Slowest relaxation of a stirred mixture of 4 species

N particles react by
A + B ⇌ 2B, k = 3 forward, 2 back
A + C ⇌ B + D, k = 18 forward, 4 back
A + D ⇌ B + C, k = 1 forward, 2 back
A + D ⇌ B + D, k = 3 forward, 2 back
B + C ⇌ B + D, k = 6 forward, 2 back
2C ⇌ C + D, k = 3 forward, 1 back
C + D ⇌ 2D, k = 6 forward, 2 back
at rates k·nn′/N, or k·n(n − 1)/N for like reactants. Bound the master equation's least nonzero decay rate Δ, over all compositions, as N → ∞.

All bounds are rounded outwards (lower ones down, upper ones up). The percentage width comes from the printed bounds.

Write dp/dt = −Hp/N. Detailed balance holds at A:B:C:D = 2:3:1:3, so H is similar to a sum of positive terms hᵢⱼ, one for each pair of particles. It conserves n(C) + n(D). Two particles: H = [[3,−4], [−3,4]] on AB,BB; H = [[18,0,0,−4], [0,4,−2,−2], [0,−1,8,−2], [−18,−3,−6,8]] on AC,AD,BC,BD; H = [[6,−1,0], [−6,7,−4], [0,−6,4]] on CC,CD,DD; and H = 0 on any other pair. So a pair term has norm at most 23.114.

Upper bounds. The fractions obey a′ = −3ab − 18ac − 4ad + 2b² + 2bc + 6bd, b′ = 3ab + 18ac + 4ad − 2b² − 2bc − 6bd, c′ = −18ac + ad − 8bc + 6bd − 3c² − 5cd + 2d², d′ = 18ac − ad + 8bc − 6bd + 3c² + 5cd − 2d². Near an equilibrium, linear observables are eigenfunctions up to an error of order 1/√N, so each nonzero eigenvalue x of the linearized dynamics is at least Δ. Among the species present, its matrix is minus the Jacobian. For absent species it is instead minus the rate matrix of one such particle in that background, which counts as lost when a reaction leaves two of them. A search for equilibria with low x gave these examples. By composition A:B:C:D,
1:0:0:0 has [[0,0,0,0], [0,3,0,0], [0,0,18,0], [0,0,0,4]], x(x − 3)(x − 4)(x − 18) = 0, so Δ ≤ 3.
2:3:0:0 has [[9,−6,0,0], [−9,6,0,0], [0,0,60,−20], [0,0,−60,20]]/5, x²(x − 3)(x − 16) = 0, so Δ ≤ 3.
0:0:1:3 has [[30,−20,0,0], [−30,20,0,0], [0,0,21,−7], [0,0,−21,7]]/4, x²(x − 7)(2x − 25) = 0, so Δ ≤ 7.
12:18:1:3 has [[84,−56,180,−60], [−84,56,−180,60], [15,−10,381,−127], [−15,10,−381,127]]/34, x²(289x² − 5508x + 16280) = 0, so Δ ≤ 3.658.
2:3:1:3 has [[39,−26,30,−10], [−39,26,−30,10], [15,−10,81,−27], [−15,10,−81,27]]/9, x²(81x² − 1557x + 6020) = 0, so Δ ≤ 5.363.
2:3:2:6 has [[69,−46,30,−10], [−69,46,−30,10], [30,−20,102,−34], [−30,20,−102,34]]/13, x²(169x² − 3263x + 13640) = 0, so Δ ≤ 6.121.

Lower bounds. H² sums products of pair terms that coincide (≥ 0), share one particle (T) or are disjoint (R ≥ 0). If T + tR ≥ κH for n particles and some fixed t, averaging over the n-subsets of N particles gives T + tR(n − 3)/(N − 3) ≥ κH(N − 2)/(n − 2). For large N the left side is at most H², so Δ ≥ κ/(n − 2). For n = 3, κ is the least generalized eigenvalue away from the zero mode. On the classes of connected states on which H acts:
AAB,ABB,BBB: H = [[6,−4,0], [−6,10,−12], [0,−6,12]], T = [[18,−36,48], [−54,126,−180], [36,−90,132]], κ² − 14κ + 9 = 0, κ = 7 − 2√10
AAC,AAD,ABC,ABD,BBC,BBD: H = [[36,0,0,−4,0,0], [0,8,−2,−2,0,0], [0,−2,29,−2,−4,−8], [−36,−6,−6,15,−4,−8], [0,0,−3,−1,20,−4], [0,0,−18,−6,−12,20]], T = [[648,0,0,−100,16,32], [0,32,−50,−22,16,32], [0,−50,518,−14,−112,−152], [−900,−66,−42,246,4,−148], [36,12,−84,1,280,−68], [216,72,−342,−111,−204,304]], κ = 1.690
ACC,ACD,ADD,BCC,BCD,BDD: H = [[42,−1,0,0,−4,0], [−6,29,−4,−4,−2,−8], [0,−6,12,0,−2,−4], [0,−1,0,22,−3,0], [−36,−3,−2,−18,23,−8], [0,−18,−6,0,−12,20]], T = [[1080,−58,8,28,−154,40], [−348,526,−92,−144,32,−152], [72,−138,108,60,2,−24], [42,−36,10,344,−90,28], [−1386,48,2,−540,522,−208], [540,−342,−36,252,−312,316]], κ = 6.063
CCC,CCD,CDD,DDD: H = [[18,−2,0,0], [−18,20,−6,0], [0,−18,18,−12], [0,0,−12,12]], T = [[234,−50,8,0], [−450,344,−158,60], [216,−474,378,−228], [0,180,−228,168]], κ³ − 42κ² + 521κ − 1856 = 0, κ = 6.217
So Δ ≥ 0.675.
For n = 4, t = 1, κ is the least generalized eigenvalue away from the zero mode. On the classes of connected states on which H acts:
AAAB,AABB,ABBB,BBBB: H = [[9,−4,0,0], [−9,16,−12,0], [0,−12,21,−24], [0,0,−9,24]], T + R = [[54,−72,48,0], [−162,324,−360,288], [108,−360,654,−912], [0,108,−342,624]], (κ − 14)(κ² − 35κ + 54) = 0, κ = (35 − √1009)/2
the 8 states connected to AAAC: κ = 3.773
the 9 states connected to AACC: κ = 9.451
the 8 states connected to ACCC: κ = 13.00
CCCC,CCCD,CCDD,CDDD,DDDD: H = [[36,−3,0,0,0], [−36,39,−8,0,0], [0,−36,38,−15,0], [0,0,−30,33,−24], [0,0,0,−18,24]], T + R = [[1152,−186,20,0,0], [−2232,1554,−520,108,0], [1080,−2340,1784,−894,336], [0,972,−1788,1614,−1104], [0,0,504,−828,768]], 10κ⁴ − 1351κ³ + 63336κ² − 1203020κ + 7600784 = 0, κ = 12.89
So Δ ≥ 0.808.

Lower bounds on Δ as n grows. Knabe's version uses only the n-particle gap ε and the pair term's norm, and the other columns are κ/(n − 2):
n | largest matrix | gap ε of H ≥ | Knabe (ε − 23.114)/(n − 2) | t = 0 | t = 1 | t = 100 | seconds
3 | 6 | 7.675 | none | 0.675 | 0.675 | 0.675 | 0.04
4 | 9 | 8.617 | none | 0.675 | 0.808 | 1.26 | 0.05
5 | 12 | 9.822 | none | 0.675 | 0.940 | 1.75 | 0.06
7 | 20 | 13 | none | 0.675 | 1.20 | 2.41 | 0.07
10 | 36 | 19.56 | none | 0.675 | 1.57 | 2.83 | 0.1
15 | 72 | 34.27 | 0.858 | 0.675 | 2.09 | 2.976 | 0.4
25 | 182 | 66.96 | 1.90 | 0.675 | 2.60 | 2.9960 | 2

So 2.9960 ≤ Δ ≤ 3, a width of 0.13% of the upper bound. A worst state (uncertified) at n = 25, t = 100 has mean composition 68:32:≈0:≈0%, against 40:60:0:0% for the nearest tied best equilibrium above.